A moment bootstrap for the spinless t–V model on a two-dimensional net with pentagons, hexagons and four sites per cell at n = 1/2

Spinless fermions move on an infinite two-dimensional lattice with sites A, B, C and D in each cell. Each cell's bonds, with the far end's cell offset in brackets, are of four types:
  α: A–B, A–C(1,1)
  β: A–D, D–A(1,1)
  γ: B–C
  δ: A–A(0,1)
Coordination numbers are 6 for A, and 2 for B, C and D.

  H = Σ_bonds [−t T_ij + V q_i q_j],

with T_ij = c†_i c_j + h.c. and q_i = n_i − ½. Here t = 1 and V = −0.5. There are n = 1/2 fermions per site, or 2 per cell, and e is the ground-state energy per site. Which families of operators raise the lower bound on e most?

Bounds on e are rounded outwards (lower ones down, upper ones up), and a tiny safety margin can shift even round values. Gaps and percentages come from the rounded bounds.

For any operators O_a, the matrix ⟨O_a† O_b⟩ is positive semidefinite. The expectation values (moments) of a ground state averaged over the symmetries of H obey this. So the least energy of all symmetric moments that do, and that have the given density, is a lower bound, which a sum of squares certifies. Sites are named by position, so B10 is site B of cell (1,0). The equations of motion
  [c(A11), H] = −[c(D00) + c(A10) + c(B11) + c(D11) + c(A12) + c(C22)] − 0.5 [q(D00) + q(A10) + q(B11) + q(D11) + q(A12) + q(C22)] c(A11),
  [c(B00), H] = −[c(A00) + c(C00)] − 0.5 [q(A00) + q(C00)] c(B00),
  [c(D00), H] = −[c(A00) + c(A11)] − 0.5 [q(A00) + q(A11)] c(D00)
suggest which O to try.

Positive density matrices on single bonds, kept throughout, give e ≥ −1.31251. At that optimum the amplitudes g = ⟨c†_i c_j⟩ around site A have Σg² = 6 × 0.500² ≈ 1.500, above Pauli's limit ⟨n⟩(1 − ⟨n⟩) = 0.500 × 0.500 ≈ 0.250. Operators are taken from windows: those of radius 0 to 3, counted in bonds, around the site D00 hold 1, 3, 13 and 35 sites. Taking as O every c_i and c†_i in the largest window gives −0.72865. With windows of radius 0, 1, 2 and 3 this bound is −1.31251, −1.20267, −0.73616 and −0.72865.

Upper bounds come from trial states. Uncorrelated sites, filled at random, have energy 0. A Hartree–Fock state with about equal densities on equivalent sites gives e ≤ −0.66761. Separate strips holding 11/12 of the bonds, in matrix-product states of bond dimension 50, give e ≤ −0.65339. A gap is the distance from a lower bound to −0.66761, relative to the energy 0.66761 gained over the uncorrelated sites.

Each round now tries every remaining family and keeps the best. One-site operators fill the window of radius 3, and the others that of radius 2, which has 13 bonds. Here a pair i, j is a bond; a triple i, j, k is any three connected sites; l is two bonds from i. Adjoints are included. The 5-site ρ is the density matrix of the sites A00 D00 A01 B11 C11. A ground state also has ⟨[H, O]⟩ = 0, which is tried for number-conserving O of low degree whose equation needs no new moments. Trials above a size limit were skipped. Each entry is the rise of the rounded lower bound, in percent of the distance 0.06104 from −0.72865 to the upper bound, and 0 stands for anything under 0.05.
family | new moments at first | round 1 | round 2 | round 3
{n_i, c†_i c_j} | 216 | 26.5 | 6.0 | not tried
c_i c_j | 28 | 0 | 0 | 0
q_i c_j | 263 | 73.0 | kept | kept
q_i q_j | 28 | 0 | 0 | 0
c†_i c_j c_k | 1435 | 62.1 | not tried | not tried
c_i c_j c_k | 235 | 0 | 0 | not tried
c†_i c_l | 265 | 0 | 0.8 | not tried
q_i c_l | 908 | 0 | 12.1 | kept
5-site ρ | 120 | 36.1 | 3.9 | 0
⟨[H, O]⟩ = 0 | 0 | no equations | 0.5 | 0.3
Once q_i c_j is in, the gain from q_i c_l grows from 0% to 12.1%. Once q_i c_j is in, the gain from c†_i c_l grows from 0% to 0.8%. Most of what 5-site ρ offered in round 1 is also supplied by q_i c_j. Most of what {n_i, c†_i c_j} offered in round 1 is also supplied by q_i c_j.

In the ladder each row adds to those above it. The last columns are some uncertified means at one optimum. Sums and limits use their unrounded values.
added | moments | largest matrix | seconds for this solve alone | lower bound | gap | T_ij on α | q_i q_j on α | T_ij on β | q_i q_j on β | T_ij on δ | Σg² | Pauli's limit
bonds only | 11 | 2 | <0.1 | −1.31251 | 97% | 1.000 | −0.250 | 1.000 | −0.250 | 1.000 | 1.500 | 0.250
c_i | 89 | 35 | <0.1 | −0.72865 | 9.1% | 0.358 | 0.071 | 0.517 | −0.009 | 0.272 | 0.235 | 0.250
q_i c_j | 352 | 61 | 0.1 | −0.68409 | 2.5% | 0.374 | −0.006 | 0.490 | −0.027 | 0.278 | 0.229 | 0.250
q_i c_l | 1479 | 131 | 2 | −0.67669 | 1.4% | 0.373 | −0.021 | 0.497 | −0.047 | 0.279 | 0.232 | 0.250
⟨[H, O]⟩ = 0 | 1479 | 131 | 2 | −0.67651 | 1.3% | 0.371 | −0.021 | 0.499 | −0.048 | 0.277 | 0.232 | 0.250

From the bound −0.67651 after round 3, leaving out c_i costs 0.05901; q_i c_j costs 0.05211; q_i c_l costs 0.00728; ⟨[H, O]⟩ = 0 costs 0.00018.

The gap 0.00890 of the best bound splits among the terms of H by the difference of their uncertified means:
term | coefficient per site | mean in the bound | in the best trial state | part of the gap
T_ij on α bonds | −0.5 | 0.3707 | 0.3861 | −0.0077
q_i q_j on α bonds | −0.25 | −0.0211 | −0.0370 | 0.0040
T_ij on β bonds | −0.5 | 0.4995 | 0.4991 | 0.0002
q_i q_j on β bonds | −0.25 | −0.0475 | −0.0629 | 0.0039
T_ij on γ bonds | −0.25 | 0.8491 | 0.8307 | 0.0046
q_i q_j on γ bonds | −0.125 | −0.1763 | −0.1719 | −0.0006
T_ij on δ bonds | −0.25 | 0.2767 | 0.2639 | 0.0032
q_i q_j on δ bonds | −0.125 | −0.0068 | −0.0173 | 0.0013

Result: −0.67651 ≤ e ≤ −0.66761, a gap of 1.3%.